Intermediate Hamiltonians for a Green–Sellin–Zachor potential

In the continuum in three dimensions, H = −½∇² + V(r) in atomic units, with V(r) = −(1 + 5/(1 + 0.5(e^(2r) − 1)))/r. Bound the lowest level E with ℓ = 0 and with ℓ = 1, by splitting off a solvable Coulomb Hamiltonian H₀ and projecting the rest on N functions. Errors, in brackets, are relative to the binding energy.

Bounds are rounded outwards (lower ones down, upper ones up), and the Sturmians' κ and Z in the safe direction. Errors come from the printed numbers.

Write H = H₀ + W with W > 0. By Cauchy–Schwarz, W ≥ Σ|i⟩(B⁻¹)ᵢⱼ⟨j| for any N functions, where Bᵢⱼ = ⟨i|1/W|j⟩. Bazley takes H₀'s lowest eigenstates, so the levels are bounded below by those of an N×N matrix, but capped at the first level of H₀ that is left out. Ritz's upper bound uses ⟨i|W|j⟩ in place of B⁻¹. Integrals and eigenvalues are enclosed in interval arithmetic, and errors are measured from the middle of a validated node count's interval. The tables give that matrix's lowest eigenvalue, the cap, and the resulting bounds.

For ℓ = 0, −13.1301479 < E < −13.1301478, and the next level is between −0.85030 and −0.85029. The base potential −6/r leaves W = 5(1 − 2/(1 + e^(2r)))/r. H₀'s levels begin −18, −4.5 and −2, and its first two reduced radial functions are r e^(−6r) and (1 − 3r)r e^(−3r). In the first, ⟨1/W⟩ ≈ 0.205481, whose inverse 4.86663 replaces ⟨W⟩ ≈ 4.87121. For N = 2, with normalized functions, B ≈ [[0.20548109, −0.0052691232], [−0.0052691232, 0.26984797]] and B⁻¹ ≈ [[4.869066, 0.09507467], [0.09507467, 3.707647]].
N | matrix's lowest | cap | lower | Ritz | lower, next level
1 | −13.13337 | −4.5 | −13.1334 (0.025%) | −13.1287 (0.011%) | −4.50 (429%)
2 | −13.13167 | −2 | −13.1317 (0.012%) | −13.12973 (0.0032%) | −2.00 (135%)
3 | −13.13139 | −9/8 | −13.1314 (0.0095%) | −13.12985 (0.0023%) | −1.125 (32%)
4 | −13.13129 | −0.72 | −13.1313 (0.0088%) | −13.12989 (0.0020%) | −0.8526 (0.27%)
6 | −13.13121 | −18/49 | −13.1313 (0.0088%) | −13.12991 (0.0018%) | −0.8525 (0.26%)

Bound Coulomb states are not complete, but the Sturmians Sₙ, which are r e^(−κr) times Laguerre polynomials orthonormal in the weight 1/r, are. With a base −Z/r, they make H₀ + ½κ² diagonal, with entries κ(n + 1) − Z for n = 0, 1, …. Projecting W on Sₙ/r then proves E ≥ −½κ² if that diagonal plus B⁻¹ is positive, and no omitted entry is negative. Any Z ≥ 6 keeps W positive, and Z is taken about as large as the omitted entries allow. The Ritz column uses its own κ, at which −½κ² is its result. For N = 1, κ = 5.1271 and Z = 10.2 give the entries −5.0729 and 0.0542, and B⁻¹ ≈ 5.072966 lifts the first to 0.000066. For N = 2, κ = 5.124507 and Z = 15.3 give the entries −10.175493, −5.050986 and 0.073521. Then B ≈ [[0.0979807057, 0.00560017200], [0.00560017200, 0.0915360034]], and the sum [[0.066411860, −0.62659966], [−0.62659966, 5.9120125]] has determinant 6.1×10⁻⁷.
N | κ | Z | lower | Sturmian Ritz | time
1 | 5.1271 | 10.2 | −13.144 (0.11%) | −12.71 (3.2%) | 0.1 s
2 | 5.124507 | 15.3 | −13.13029 (0.0011%) | −13.118 (0.093%) | 0.4 s
3 | 5.12448098 | 20 | −13.1301527 (0.000037%) | −13.12998 (0.0013%) | 0.7 s
From below, two Sturmians beat the best result with six bound states.

For ℓ = 1, −0.593672 < E < −0.593671, and the next level is between −0.09961 and −0.09960. With the base −6/r, H₀'s levels begin −4.5, −2 and −9/8, and its first two reduced radial functions are r²e^(−3r) and (1 − r)r²e^(−2r). In the first, ⟨1/W⟩ ≈ 0.2508224, whose inverse 3.98688 replaces ⟨W⟩ ≈ 4.08239. For N = 2, with normalized functions, B ≈ [[0.2508224, −0.03753825], [−0.03753825, 0.4417558]] and B⁻¹ ≈ [[4.038241, 0.3431500], [0.3431500, 2.292853]].
N | matrix's lowest | cap | lower | Ritz | lower, next level
1 | −0.5131 | −2 | −2.00 (237%) | −0.417 (30%) | −2.00 (1910%)
2 | −0.594465 | −9/8 | −1.125 (89%) | −0.5919 (0.30%) | −1.13 (1030%)
3 | −0.594524 | −0.72 | −0.720 (21%) | −0.5919 (0.30%) | −0.720 (623%)
4 | −0.594532 | −0.5 | −0.59454 (0.15%) | −0.5922 (0.25%) | −0.500 (402%)
6 | −0.594524 | −9/32 | −0.59453 (0.14%) | −0.5924 (0.21%) | −0.282 (183%)
The cap sets the lower bound on E at N = 1, 2 and 3.

With Sturmians, the entries are κ(n + 2) − Z. For N = 1, κ = 2 and Z = 6 give the entries −2 and 0, and B⁻¹ ≈ 3.05933 lifts the first to 1.1. For N = 2, κ = 1.5 and Z = 6 give the entries −3, −1.5 and 0. Then B ≈ [[0.2755682, 0.07171696], [0.07171696, 0.2944327]], and the sum [[0.874473, −0.943732], [−0.943732, 2.12623]] has determinant 0.97.
N | κ | Z | lower | Sturmian Ritz | time
1 | 2 | 6 | −2.00 (237%) | −0.168 (72%) | 0.2 s
2 | 1.5 | 6 | −1.125 (89%) | −0.217 (63%) | 0.6 s
3 | 1.2 | 6 | −0.720 (21%) | −0.336 (43%) | 0.9 s
4 | 1.117 | 6.69 | −0.624 (5.1%) | −0.470 (21%) | 1.2 s
6 | 1.0929 | 8.7 | −0.5973 (0.61%) | −0.570 (4.0%) | 1.9 s
From below, these Sturmians don't beat the best result with six bound states.